From DQG towards DQG+T1+T2, one inequality at a time: fluorodiazomethane (FCHNN), (8e, 8o)

The model geometry is planar Cs, with these bond lengths in Å: N1–N2 1.15; C–N2 1.28; C–F 1.33; C–H 1.08. Angles: N1–N2–C 180°, F–C–N2 119°, H–C–N2 121°. H is the Coulomb Hamiltonian of 8 electrons in the 8 natural orbitals of a ¹A′ CASSCF/cc-pVDZ solution, with 11 inner orbitals (9 a′, 2 a″) kept full. This finite model is defined by its integrals in double precision, and its lower bounds say nothing about the continuum.

Orbitals (Cs labels; main atomic weights):
1 (a′): σ(C–H); H 1s 40%, C 2p 35%
2 (a′): σ(N1–N2); N1 2p 49%, N2 2p 32%
3 (a″): π(N1–N2); N1 2p 69%, N2 2p 20%
4 (a′): in-plane π(N1–N2); N2 2p 59%, N1 2p 39%
5 (a′): in-plane π*(N1–N2); N1 2p 59%, N2 2p 37%
6 (a″): π*(N1–N2, C–N2); N2 2p 38%, N1 2p 29%
7 (a′): σ*(N1–N2); N1 2p 34%, N2 2s 28%, N2 2p 16%
8 (a′): σ*(C–H); H 1s 53%, C 2s 22%

The determinant Φ with occupations |22220000⟩ lies at −246.6811 hartree. E is H's lowest singlet eigenvalue, in millihartree (mEh) from there, and −E will be called the correlation energy. Starting from the DQG lower bound, how much does each short violated inequality of type T1 or T2 buy?

Energy bounds are rounded outwards (lower ones down, upper ones up). The gaps and percentages that follow come from the printed numbers.

⟨H⟩ is linear in the one- and two-electron density matrices (the moments), so its minimum under conditions that every state obeys is a lower bound, here certified in interval arithmetic. The minimizing moments are called the optimum. With annihilators a, occupations n = a†a and their total N, ⟨B†B⟩ ≥ 0 for any linear combination B of monomials aa (D), a†a† (Q) or a†a (G). For aaa (T1) or a†aa (T2), the three-electron terms cancel in ⟨B†B + BB†⟩ ≥ 0. The moments are spin-invariant, and obey the sum rules ⟨X(N − 8)⟩ = ⟨XS_z⟩ = 0 for X = 1 or a†a.

Full CI (924 ¹A′ functions) gives a state Ψ with the leading weights |22220000⟩ 0.928, |22202000⟩ 0.018, |22111100⟩ 0.016, |22020200⟩ 0.011, |21211010⟩ 0.0068, |02220002⟩ 0.0063 and occupations 1.984, 1.980, 1.951, 1.936, 0.065, 0.048, 0.021, 0.016. Ψ proves E ≤ −141.316 and is numerically exact, so a lower bound's gap to that is its own slack. DQG gives E ≥ −148.41, a gap of 5.0% of the correlation energy, and DQG+T1+T2 gives E ≥ −142.011 (0.49%, in 5.8 s). Each step below finds a few monomials that expose a violation in the last optimum, imposes the condition on all their combinations (a small block of its matrix), and minimizes again. Progress is given as a share of the way from DQG to DQG+T1+T2. Moments are uncertified, and those of the DQG optimum include the occupations 1.982, 1.978, 1.944, 1.928, 0.073, 0.055, 0.022, 0.017.

Step 1. The optimum violates T1 on orbitals 3 [π(N1–N2)], 5 [in-plane π*(N1–N2)] and 6 [π*(N1–N2, C–N2)]. Take B₁ = a₆↑a₅↑a₃↓ and B₂ = a₆↑a₅↓a₃↑ (braces are anticommutators).
rounded mean of | Ψ | DQG
{B₁†, B₁} = n₃↓n₅↑n₆↑ + (1−n₃↓)(1−n₅↑)(1−n₆↑) = 1 − n₃↓ − n₅↑ − n₆↑ + n₃↓n₅↑ + n₃↓n₆↑ + n₅↑n₆↑ | 0.0078 | 0.0053
{B₂†, B₂} = n₃↑n₅↓n₆↑ + (1−n₃↑)(1−n₅↓)(1−n₆↑) | 0.0016 | 0.0002
{B₁†, B₂} = [n₆↑ + (1−n₆↑)]a†₃↓a†₅↑a₅↓a₃↑ = a†₃↓a†₅↑a₅↓a₃↑ | 0.0023 | 0.0039
In the last column the cross term's size exceeds the Cauchy–Schwarz limit √(0.0053×0.0002) = 0.0010. For B = B₁ − B₂, ⟨B†B + BB†⟩ = 0.0053 + 0.0002 − 2×0.0039 = −0.0023, against 0.0048 in Ψ. Then E ≥ −148.39, up by 0.02, and 0.3% of the way.

Step 2. The optimum violates T1 on orbitals 3 [π(N1–N2)], 4 [in-plane π(N1–N2)], 5 [in-plane π*(N1–N2)] and 6 [π*(N1–N2, C–N2)]. Take B₁ = a₅↓a₄↑a₃↑ and B₂ = a₆↑a₃↓a₃↑.
rounded mean of | Ψ | after step 1
{B₁†, B₁} = n₃↑n₄↑n₅↓ + (1−n₃↑)(1−n₄↑)(1−n₅↓) = 1 − n₃↑ − n₄↑ − n₅↓ + n₃↑n₄↑ + n₃↑n₅↓ + n₄↑n₅↓ | 0.0084 | 0.0075
{B₂†, B₂} = n₃↑n₃↓n₆↑ + (1−n₃↑)(1−n₃↓)(1−n₆↑) | 0.0010 | −0.0002
{B₁†, B₂} = [n₃↑ + (1−n₃↑)]a†₄↑a†₅↓a₆↑a₃↓ = a†₄↑a†₅↓a₆↑a₃↓ | −0.0016 | −0.0027
The last column's −0.0002 for B₂ is already impossible, and the cross term makes it worse. For B = B₁ + 2B₂, ⟨B†B + BB†⟩ = 0.0075 − 4×0.0002 − 4×0.0027 = −0.0041, against 0.0060 in Ψ. Then E ≥ −148.37, up by 0.02, and 0.6% of the way.

Step 3. The optimum violates T2 on orbitals 2 [σ(N1–N2)], 3 [π(N1–N2)], 6 [π*(N1–N2, C–N2)] and 7 [σ*(N1–N2)]. Take B₁ = a†₇↓a₇↑a₃↑ and B₂ = a†₆↓a₇↑a₂↑.
rounded mean of | Ψ | after step 2
{B₁†, B₁} = n₃↑n₇↑(1−n₇↓) + (1−n₃↑)(1−n₇↑)n₇↓ = n₇↓ + n₃↑n₇↑ − n₃↑n₇↓ − n₇↑n₇↓ | 0.0079 | 0.0072
{B₂†, B₂} = n₂↑(1−n₆↓)n₇↑ + (1−n₂↑)n₆↓(1−n₇↑) | 0.0013 | −0.0001
{B₁†, B₂} = −[n₇↑ + (1−n₇↑)]a†₃↑a†₆↓a₇↓a₂↑ = −a†₃↑a†₆↓a₇↓a₂↑ | −0.0010 | −0.0026
The last column's −0.0001 for B₂ is already impossible, and the cross term makes it worse. For B = B₁ + 2B₂, ⟨B†B + BB†⟩ = 0.0072 − 4×0.0001 − 4×0.0026 = −0.0036, against 0.0091 in Ψ. Then E ≥ −148.36, up by 0.01, and 0.8% of the way.

Step 4. The optimum violates T2 on orbitals 1 [σ(C–H)], 7 [σ*(N1–N2)] and 8 [σ*(C–H)]. Take B₁ = a†₇↑a₈↑a₁↑ and B₂ = a†₇↓a₈↓a₁↑.
rounded mean of | Ψ | after step 3
{B₁†, B₁} = n₁↑(1−n₇↑)n₈↑ + (1−n₁↑)n₇↑(1−n₈↑) = n₇↑ − n₁↑n₇↑ + n₁↑n₈↑ − n₇↑n₈↑ | 0.0010 | 0.0000
{B₂†, B₂} = n₁↑(1−n₇↓)n₈↓ + (1−n₁↑)n₇↓(1−n₈↓) | 0.0010 | −0.0001
{B₁†, B₂} = −[n₁↑ + (1−n₁↑)]a†₇↓a†₈↑a₈↓a₇↑ = −a†₇↓a†₈↑a₈↓a₇↑ | 0.0002 | −0.0008
The last column's −0.0001 for B₂ is already impossible, and the cross term makes it worse. For B = B₁ + B₂, ⟨B†B + BB†⟩ = 0.0000 − 0.0001 − 2×0.0008 = −0.0017, against 0.0024 in Ψ. Then E ≥ −148.35, up by 0.01, and 0.9% of the way.

Step 5. The optimum violates T1 on orbitals 1 [σ(C–H)], 3 [π(N1–N2)], 6 [π*(N1–N2, C–N2)] and 8 [σ*(C–H)]. Take B₁ = a₈↓a₈↑a₃↑ and B₂ = a₈↑a₆↓a₁↑.
rounded mean of | Ψ | after step 4
{B₁†, B₁} = n₃↑n₈↑n₈↓ + (1−n₃↑)(1−n₈↑)(1−n₈↓) = 1 − n₃↑ − n₈↑ − n₈↓ + n₃↑n₈↑ + n₃↑n₈↓ + n₈↑n₈↓ | 0.0315 | 0.0305
{B₂†, B₂} = n₁↑n₆↓n₈↑ + (1−n₁↑)(1−n₆↓)(1−n₈↑) | 0.0006 | −0.0002
{B₁†, B₂} = −[n₈↑ + (1−n₈↑)]a†₃↑a†₈↓a₆↓a₁↑ = −a†₃↑a†₈↓a₆↓a₁↑ | 0.0010 | 0.0041
The last column's −0.0002 for B₂ is already impossible, and the cross term makes it worse. For B = B₁ − 5B₂, ⟨B†B + BB†⟩ = 0.0305 − 25×0.0002 − 10×0.0041 = −0.0155, against 0.0365 in Ψ. Then E ≥ −148.33, up by 0.02, and 1.3% of the way.

Step 6. The optimum violates T2 on orbitals 1 [σ(C–H)], 6 [π*(N1–N2, C–N2)] and 8 [σ*(C–H)]. Take B₁ = a†₁↑a₈↑a₆↑ and B₂ = a†₆↓a₈↑a₁↓.
rounded mean of | Ψ | after step 5
{B₁†, B₁} = (1−n₁↑)n₆↑n₈↑ + n₁↑(1−n₆↑)(1−n₈↑) = n₁↑ − n₁↑n₆↑ − n₁↑n₈↑ + n₆↑n₈↑ | 0.9677 | 0.9692
{B₂†, B₂} = n₁↓(1−n₆↓)n₈↑ + (1−n₁↓)n₆↓(1−n₈↑) | 0.0007 | 0.0001
{B₁†, B₂} = [n₈↑ + (1−n₈↑)]a†₆↑a†₆↓a₁↓a₁↑ = a†₆↑a†₆↓a₁↓a₁↑ | −0.0066 | −0.0294
In the last column the cross term's size exceeds the Cauchy–Schwarz limit √(0.9692×0.0001) = 0.0098. For B = B₁ + 21B₂, ⟨B†B + BB†⟩ = 0.9692 + 441×0.0001 − 42×0.0294 = −0.2215, against 0.9992 in Ψ. Then E ≥ −148.30, up by 0.03, and 1.7% of the way.

Step 7. The optimum violates T1 on orbitals 4 [in-plane π(N1–N2)], 5 [in-plane π*(N1–N2)] and 7 [σ*(N1–N2)]. Take B₁ = a₇↓a₇↑a₄↑ and B₂ = a₅↓a₅↑a₄↑.
rounded mean of | Ψ | after step 6
{B₁†, B₁} = n₄↑n₇↑n₇↓ + (1−n₄↑)(1−n₇↑)(1−n₇↓) = 1 − n₄↑ − n₇↑ − n₇↓ + n₄↑n₇↑ + n₄↑n₇↓ + n₇↑n₇↓ | 0.0301 | 0.0334
{B₂†, B₂} = n₄↑n₅↑n₅↓ + (1−n₄↑)(1−n₅↑)(1−n₅↓) | 0.0012 | 0.0000
{B₁†, B₂} = [n₄↑ + (1−n₄↑)]a†₇↑a†₇↓a₅↓a₅↑ = a†₇↑a†₇↓a₅↓a₅↑ | 0.0029 | 0.0048
In the last column B₂ has a mean square of about zero, which by Cauchy–Schwarz leaves no room for such a cross term. For B = B₁ − 5B₂, ⟨B†B + BB†⟩ = 0.0334 + 25×0.0000 − 10×0.0048 = −0.0146, against 0.0311 in Ψ. Then E ≥ −148.29, up by 0.01, and 1.9% of the way.

Step 8. The optimum violates T2 on orbitals 3 [π(N1–N2)], 4 [in-plane π(N1–N2)], 5 [in-plane π*(N1–N2)] and 6 [π*(N1–N2, C–N2)]. Take B₁ = a†₆↓a₅↑a₃↑, B₂ = a†₃↓a₄↑a₃↑ and B₃ = a†₅↓a₆↑a₃↑.
rounded mean of | Ψ | after step 7
{B₁†, B₁} = n₃↑n₅↑(1−n₆↓) + (1−n₃↑)(1−n₅↑)n₆↓ = n₆↓ + n₃↑n₅↑ − n₃↑n₆↓ − n₅↑n₆↓ | 0.0335 | 0.0366
{B₂†, B₂} = n₃↑(1−n₃↓)n₄↑ + (1−n₃↑)n₃↓(1−n₄↑) | 0.0079 | 0.0067
{B₃†, B₃} = n₃↑(1−n₅↓)n₆↑ + (1−n₃↑)n₅↓(1−n₆↑) | 0.0011 | 0.0006
{B₁†, B₂} = [n₃↑ + (1−n₃↑)]a†₃↓a†₅↑a₆↓a₄↑ = a†₃↓a†₅↑a₆↓a₄↑ | 0.0143 | 0.0158
{B₁†, B₃} = −[n₃↑ + (1−n₃↑)]a†₅↑a†₅↓a₆↓a₆↑ = −a†₅↑a†₅↓a₆↓a₆↑ | −0.0039 | −0.0021
{B₂†, B₃} = [n₃↑ + (1−n₃↑)]a†₄↑a†₅↓a₆↑a₃↓ = a†₄↑a†₅↓a₆↑a₃↓ | −0.0016 | −0.0022
For B = B₁ − 2B₂ − 2B₃, the last column gives ⟨B†B + BB†⟩ = 0.0366 + 4×0.0067 + 4×0.0006 − 4×0.0158 + 4×0.0021 − 8×0.0022 = −0.0066, against 0.0151 in Ψ. Then E ≥ −148.27, up by 0.02, and 2.2% of the way.

Some later steps, taken in the same way:
step | type | the block's lowest eigenvalue | E ≥ | of the way | gap over −E
10 | T1 | −0.00057 | −148.25 | 2.5% | 4.9%
15 | T2 | −0.00050 | −148.15 | 4.1% | 4.8%
20 | T1 | −0.00027 | −148.10 | 4.8% | 4.8%
30 | T1 | −0.00023 | −148.02 | 6.1% | 4.7%
40 | T2 | −0.00046 | −147.83 | 9.1% | 4.6%

At step 10, withdrawing the block of step 1, 2, 3, 4, 5, 6, 7 or 8 would cost 0.03, under 0.01, under 0.01, under 0.01, 0.04, 0.03, 0.01 or 0.03 mEh. After step 40, the whole matrices still have an eigenvalue of −0.0028 in T1 and −0.0042 in T2.